Quantum Max Cut on a polyhedron of 9 triangles and 3 pentagons, with weights

On 11 qubits, hᵢⱼ = (1 − SWAPᵢⱼ)/2 projects on a singlet. Bound the top eigenvalue λ of Σ w hᵢⱼ over the 21 edges:
w = 3 on 1–2, 2–3, 2–11, 4–5, 4–8, 5–8, 6–7, 6–8, 7–8, 8–9, 8–10, 9–10
w = 2 on 1–6, 1–7, 3–4, 3–5, 4–10, 5–6, 7–9, 9–11, 10–11

Bounds are rounded outwards (lower ones down, upper ones up). Percentages come from the printed bounds, and the share of λ that the matching achieves is rounded down.

Any state's score bounds λ from below. A maximum cut, {1,3,5,7,8,10,11} | {2,4,6,9}, misses 1–7, 3–5, 5–8, 7–8, 8–10, 10–11, and scores 39/2 as a product state. Singlets on the matching 1–6, 2–11, 4–5, 7–8, 9–10 leave 1/4 on the other edges, and score 14 + 40/4 = 24.

From above, a star of d edges has Σh ≤ (d+1)/2, so the positive parts of 2⟨h⟩ − 1 form a fractional matching. Its dual, yᵢ + yⱼ ≥ w with y = 5/2 on {2}, 3/2 on {4…10} and 1/2 on {1,3,11}, gives λ ≤ (54 + 14.5)/2 = 34.25.

Squares of Hermitian operators are nonnegative, and expand by h² = h and {hᵢⱼ, hᵢₖ} = (hᵢⱼ + hᵢₖ − hⱼₖ)/2. Images are under the 6 symmetries generated by (1 11)(4 5)(6 10)(7 9) and (1 11 3)(4 6 9)(5 7 10).
  (2 − (h₁,₂ + h₂,₃ + h₂,₁₁))² = 4 − 2(h₁,₂ + h₂,₃ + h₂,₁₁) − 0.5(h₁,₃ + h₁,₁₁ + h₃,₁₁), weight 9
  (3 − 2(h₁,₆ + h₁,₇ + h₆,₇))² = 9 − 6(h₁,₆ + h₁,₇ + h₆,₇), weight 2, 3 images
  (3 − 2(h₄,₅ + h₄,₈ + h₅,₈))² = 9 − 6(h₄,₅ + h₄,₈ + h₅,₈), weight 1, 3 images
  (3 − 2(h₄,₈ + h₄,₁₀ + h₈,₁₀))² = 9 − 6(h₄,₈ + h₄,₁₀ + h₈,₁₀), weight 2, 3 images
The weighted sum is ≥ 0, with constant 9×4 + 3×2×9 + 3×9 + 3×2×9 = 171. Dropping non-edges, each coefficient of −h should reach 6w:
  1–2, 2–3, 2–11: 9×2 = 18
  1–6, 1–7, 3–4, 3–5, 9–11, 10–11: 2×6 = 12
  4–5, 6–7, 9–10: 2×6 + 6 = 18
  4–8, 5–8, 6–8, 7–8, 8–9, 8–10: 6 + 2×6 = 18
  4–10, 5–6, 7–9: 2×6 = 12
So λ ≤ 171/6 = 28.5.

Diagonalization certifies 27.0391 ≤ λ ≤ 27.0392. Measured from the lower end, the stars are 27% off and these squares 5.4%. At level k of a hierarchy, a semidefinite program finds the best sum of squares of degree-k polynomials in Paulis or swaps:
  Pauli level 1 (13 moments): λ ≤ 37.1251, 37% off
  swap level 1 (193 moments): λ ≤ 27.6546, 2.3% off
  Pauli level 2 (193 moments, 0.2 s): λ ≤ 27.3920, 1.3% off
  swap level 1 plus products of two edges (1008 moments, 3 s): λ ≤ 27.0396, 0.0018% off

Uncertified ⟨h⟩ at swap level 1 (in brackets, the top eigenstate), for one edge of each symmetry class: 0.65 (0.65) on 1–2, 0.47 (0.39) on 1–6, 0.54 (0.62) on 4–5, 0.43 (0.42) on 4–8, 0.59 (0.56) on 4–10. The relaxation puts 17.721 on the 55 pairs within {1…11}, where a total spin ≥ 1/2 allows (11 − 1)(11 + 3)/8 = 17.5. That constraint alone gives 27.5678, closing 14% of the gap.

Total spin 11/2 scores 0. For each lower total spin S, the top eigenvalue, and its bound from swap level 1 with ⟨hS²⟩ = S(S+1)⟨h⟩ imposed:
  S = 9/2, irrep [10,1], dimension 11 − 1 = 10: x/2 ≈ 10.712, where x³ − 39x² + 432x − 1188 = 0; bound 10.713
  S = 7/2, irrep [9,2], dimension 55 − 11 = 44: 17.477; bound 17.628
  S = 5/2, irrep [8,3], dimension 165 − 55 = 110: 21.828; bound 22.596
  S = 3/2, irrep [7,4], dimension 330 − 165 = 165: 25.322; bound 25.835
  S = 1/2, irrep [6,5], dimension 462 − 330 = 132: 27.039; bound 27.567
Only S = 1/2 has a bound reaching λ.

By the printed squares alone, the matching achieves 24/28.5 ≥ 84.2% of λ.